Building a superpotential for a Cornell potential with a Gaussian contact term for bottomonium, one function at a time

In the continuum in three dimensions, H = −0.2∇² + V(r), in GeV and GeV⁻¹, for two quarks of mass 5, with V(r) = −0.5/r + 0.18r + 0.2e^(−r²). Bound the lowest level E with ℓ = 0 and with ℓ = 1 by factorizing H. Errors are relative to the kinetic energy.

Bounds are rounded outwards (lower ones down, upper ones up). Errors come from the printed numbers, unless stated otherwise.

For ℓ = 0 and any φ(r), let A = d/dr − 1/r + φ. On reduced radial functions H = 0.2A†A + L, where L = V + 0.2(φ′ + 2φ/r − φ²), so E ≥ inf L (Barta), as A†A ≥ 0. If the solution of Au = 0 has a finite norm and energy, it gives the upper bound ⟨L⟩. Maximizing inf L is a convex problem. Of 32 candidate terms, each step adds the one that does best and can be rounded and proved in interval arithmetic, with near ties going to the shorter formula. A few of the others, picked by rank, are compared with it, using unrounded and uncertified optima. The tables give each step's bounds, L at a few radii, and the time to round and prove the lower bound. Errors are measured from the middle of the node count's interval.

1. Alone, √(5 + r) leaves an error of 5.3%. Using a constant instead would make it 1.4 times as large, and using 1/(5 + r) instead would make it 3.6 times as large. With φ = 0.56√(5 + r), L = −0.5/r − 0.3136 + 0.11728r + 0.224√(5 + r)/r + 0.056/√(5 + r) + 0.2e^(−r²) ≥ −0.055, tightest at r ≈ 1.2. Here u = r exp(−28(5 + r)^(3/2)/75).
2. Adding r/√(0.25 + r²) removes 29% of the error. That gain would be 87% as large with r e^(−2r), 68% with 1/√r and 19% with a constant. With φ = 0.57√(5 + r) − 0.07r/√(0.25 + r²), L = −0.5/r − 0.3249 + 0.11502r + 0.228√(5 + r)/r + 0.01596r√(5 + r)/√(0.25 + r²) + 0.057/√(5 + r) − 0.042/√(0.25 + r²) − 0.00098r²/(0.25 + r²) + 0.014r²/(0.25 + r²)^(3/2) + 0.2e^(−r²) ≥ −0.049, tightest at r ≈ 0.25 and 1.1. Here u = r exp(0.07√(0.25 + r²) − 0.38(5 + r)^(3/2)).
3. Adding a constant removes 27% of the error. That gain would be 99% as large with r/√(25 + r²), 85% with r/(25 + r²) and under 1% with 1/r. With φ = 0.94√(5 + r) − 0.2r/√(0.25 + r²) − 0.76, L = −0.804/r − 0.99912 + 0.00328r + 0.376√(5 + r)/r + 0.28576√(5 + r) + 0.0752r√(5 + r)/√(0.25 + r²) + 0.094/√(5 + r) − 0.12/√(0.25 + r²) − 0.0608r/√(0.25 + r²) − 0.008r²/(0.25 + r²) + 0.04r²/(0.25 + r²)^(3/2) + 0.2e^(−r²) ≥ −0.045, tightest at r ≈ 0.35 and 1.2.

A validated node count gives −0.034326 < E < −0.034325, with a kinetic energy near 0.392.
step | lower | error | upper | error | L(0.1) | L(0.48) | L(0.95) | L(1.6) | L(3) | time
1 | −0.055 | 5.3% | −0.03334 | 0.25% | −0.020 | −0.024 | −0.049 | −0.042 | 0.103 | 10 ms
2 | −0.049 | 3.7% | −0.0324 | 0.49% | −0.015 | −0.042 | −0.047 | −0.029 | 0.123 | 30 ms
3 | −0.045 | 2.7% | −0.03396 | 0.093% | 0.126 | −0.040 | −0.041 | −0.037 | 0.054 | 60 ms

Refitting without one term multiplies the final unrounded error by 2.7 (√(5 + r)), 1.9 (r/√(0.25 + r²)) and 1.4 (a constant). At step 2 the dual optimum (uncertified), the lowest-energy distribution that these terms can't rule out, puts probabilities 0.1403 and 0.8597 at r ≈ 0.2737 and 1.075. Its ⟨r⟩ ≈ 0.963 and ⟨V⟩ ≈ −0.403 compare with the true 1.03 and −0.426.

For ℓ = 1, L = V + 0.2(φ′ + 4φ/r − φ²).

1. Alone, √(1 + r) leaves an error of 9.4%. Using a constant instead would make it 2.6 times as large, and using 1/(5 + r) instead would make it 3.9 times as large. With φ = 0.7√(1 + r), L = −0.5/r − 0.098 + 0.082r + 0.56√(1 + r)/r + 0.07/√(1 + r) + 0.2e^(−r²) ≥ 0.341, tightest at r ≈ 1.8. Here u = r² exp(−7(1 + r)^(3/2)/15).
2. Adding r/(1 + r²) removes 96% of the error. That gain would be 90% as large with r e^(−r). With φ = 0.8593√(1 + r) − 0.648r/(1 + r²), L = −0.5/r − 0.147679298 + 0.032320702r + 0.68744√(1 + r)/r + 0.08593/√(1 + r) + 0.22273056r√(1 + r)/(1 + r²) − 0.648/(1 + r²) + 0.1752192r²/(1 + r²)² + 0.2e^(−r²) ≥ 0.3678, tightest at r ≈ 0.83, 1.7 and 3.7. Here u = r² (1 + r²)^(0.324) exp(−8593(1 + r)^(3/2)/15000).
3. Adding r/(25 + r²) removes 18% of the error. That gain would be 98% as large with r/√(0.25 + r²). With φ = 0.82√(1 + r) − 0.595r/(1 + r²) + 0.696r/(25 + r²), φ′ = 0.41/√(1 + r) + 0.595(1 + r)(r − 1)/(1 + r²)² − 0.696(5 + r)(r − 5)/(25 + r²)² and L ≥ 0.36801, tightest at r ≈ 0.76, 1.8 and 3.2.

A validated node count gives 0.36894844 < E < 0.36894845, with a kinetic energy near 0.298.
step | lower | error | upper | error | L(0.5) | L(1.2) | L(1.9) | L(2.7) | L(4) | time
1 | 0.341 | 9.4% | 0.3704 | 0.49% | 0.528 | 0.370 | 0.343 | 0.374 | 0.449 | 10 ms
2 | 0.3678 | 0.39% | 0.368962 | 0.0045% | 0.3970 | 0.3687 | 0.3681 | 0.3689 | 0.3681 | 40 ms
3 | 0.36801 | 0.31% | 0.3689573 | 0.0030% | 0.3874 | 0.36981 | 0.36807 | 0.36830 | 0.37033 | 70 ms

At step 3 the dual optimum (uncertified), the lowest-energy distribution that these terms can't rule out, puts probabilities 0.125, 0.666 and 0.209 at r ≈ 0.765, 1.79 and 3.15. Its ⟨r⟩ ≈ 1.95 and ⟨V⟩ ≈ 0.0687 compare with the true 1.95 and 0.0713.

These factorizations alone put the excitation energy between 0.401 and 0.414.